Bazley's bounds for a two-electron quantum dot

Two electrons in ℝ² have H = ½(p₁² + p₂² + r₁² + r₂²) + V in oscillator units, with V = 3/r at distance r. In effective atomic units that is ω = 1/9. E is the lowest level with relative angular momentum 1 (a triplet) and an unexcited centre of mass.

Bounds are rounded outwards (lower ones down, upper ones up). Gaps and other percentages come from the printed numbers.

Write the state as f(r) times the free r exp(−r²/4). On f, H = 3 + K + V, and means ⟨…⟩ have the weight r³ exp(−r²/2). Here Krᵏ = k rᵏ − k(k + 2) rᵏ⁻², so Kr² = −8 + 2r² and Kr⁴ = −24r² + 4r⁴. ⟨Krᵏ⟩ = 0 and ⟨r⟩ = μ = (3/2)√(π/2) ≈ 1.879971 give ⟨r⁻¹⟩ = (1/3)μ, ⟨r²⟩ = 4, ⟨r³⟩ = 5μ, ⟨r⁴⟩ = 24, ⟨r⁵⟩ = 35μ, ⟨r⁶⟩ = 192, ⟨r⁷⟩ = 315μ, ⟨r⁸⟩ = 1920 and ⟨r⁹⟩ = 3465μ.

K has eigenfunctions f₀ = 1, f₁ = 1 − (1/4)r² and f₂ = 1 − (1/2)r² + (1/24)r⁴, at 0, 2 and 4, and ⟨f₁²⟩ = ⟨1 − (1/2)r² + (1/16)r⁴⟩ = 1 − 2 + 3/2 = 1/2 and ⟨f₂²⟩ = ⟨1 − r² + (1/3)r⁴ − (1/24)r⁶ + (1/576)r⁸⟩ = 1 − 4 + 8 − 8 + 10/3 = 1/3. If P projects on the first n, Schwarz's inequality gives Bazley's V ≥ P(PV⁻¹P)⁻¹P. K plus this smaller operator is an n × n matrix with all other levels untouched, so its levels are lower bounds. V⁻¹ = r/3 needs
⟨f₀|r|f₀⟩ = ⟨r⟩ = μ
⟨f₀|r|f₁⟩ = ⟨r − (1/4)r³⟩ = μ − (5/4)μ = −(1/4)μ
⟨f₁|r|f₁⟩ = ⟨r − (1/2)r³ + (1/16)r⁵⟩ = μ − (5/2)μ + (35/16)μ = (11/16)μ
⟨f₀|r|f₂⟩ = ⟨r − (1/2)r³ + (1/24)r⁵⟩ = μ − (5/2)μ + (35/24)μ = −(1/24)μ
⟨f₁|r|f₂⟩ = ⟨r − (3/4)r³ + (1/6)r⁵ − (1/96)r⁷⟩ = μ − (15/4)μ + (35/6)μ − (105/32)μ = −(19/96)μ
⟨f₂|r|f₂⟩ = ⟨r − r³ + (1/3)r⁵ − (1/24)r⁷ + (1/576)r⁹⟩ = μ − 5μ + (35/3)μ − (105/8)μ + (385/64)μ = (107/192)μ.
Normalized, V⁻¹ ≈ [[0.6267, −0.2216, −0.04523], [−0.2216, 0.8617, −0.3038], [−0.04523, −0.3038, 1.048]], which is inverted before rounding.
n = 1 gives the level 3/(μ) ≈ 1.596 < 2, so E − 3 ≥ 1.595.
For n = 2, inverting and adding K gives [[1.75535, 0.45135], [0.45135, 3.27662]], with lowest eigenvalue 2.515985 − √(0.760635² + 0.45135²) ≈ 1.632 < 4, so E − 3 ≥ 1.631.
For n = 3, inverting and adding K gives [[1.807, 0.548, 0.237], [0.548, 3.459, 0.447], [0.237, 0.447, 5.094]], with lowest eigenvalue 1.639 < 6, so E − 3 ≥ 1.638.

From above, ⟨1/r − (1/4)r⟩ = (1/3)μ − (1/4)μ = (1/12)μ and ⟨1/r − (1/2)r + (1/16)r³⟩ = (1/3)μ − (1/2)μ + (5/16)μ = (7/48)μ give the Ritz matrix [[1.8800, 0.6647], [0.6647, 3.6450]], with lowest eigenvalue 2.7625 − √(0.8825² + 0.6647²) ≈ 1.658. Here are the bounds on E − 3, with gaps relative to V's shift of this level, about 1.65.
n | lower | upper | gap
1 | 1.595 | 1.880 | 17%
2 | 1.631 | 1.658 | 1.6%
4 | 1.6414 | 1.6488 | 0.45%
8 | 1.6448 | 1.6472 | 0.15%
16 | 1.64607 | 1.64680 | 0.044%
32 | 1.64648 | 1.64672 | 0.015%
The last step divides the gap by 0.044/0.015 ≈ 2.9 ≈ 2^1.5, and 89% of the rest is the lower bound's, measured from the middle of the final enclosure. Even functions miss the cusp f′(0)/f(0) = 1. Inner projections and Rayleigh–Ritz on 6 powers of r, odd ones included (20 ms), give 1.64669469462 ≤ E − 3 ≤ 1.64669469514. Altogether 4.64669469462 ≤ E ≤ 4.64669469514.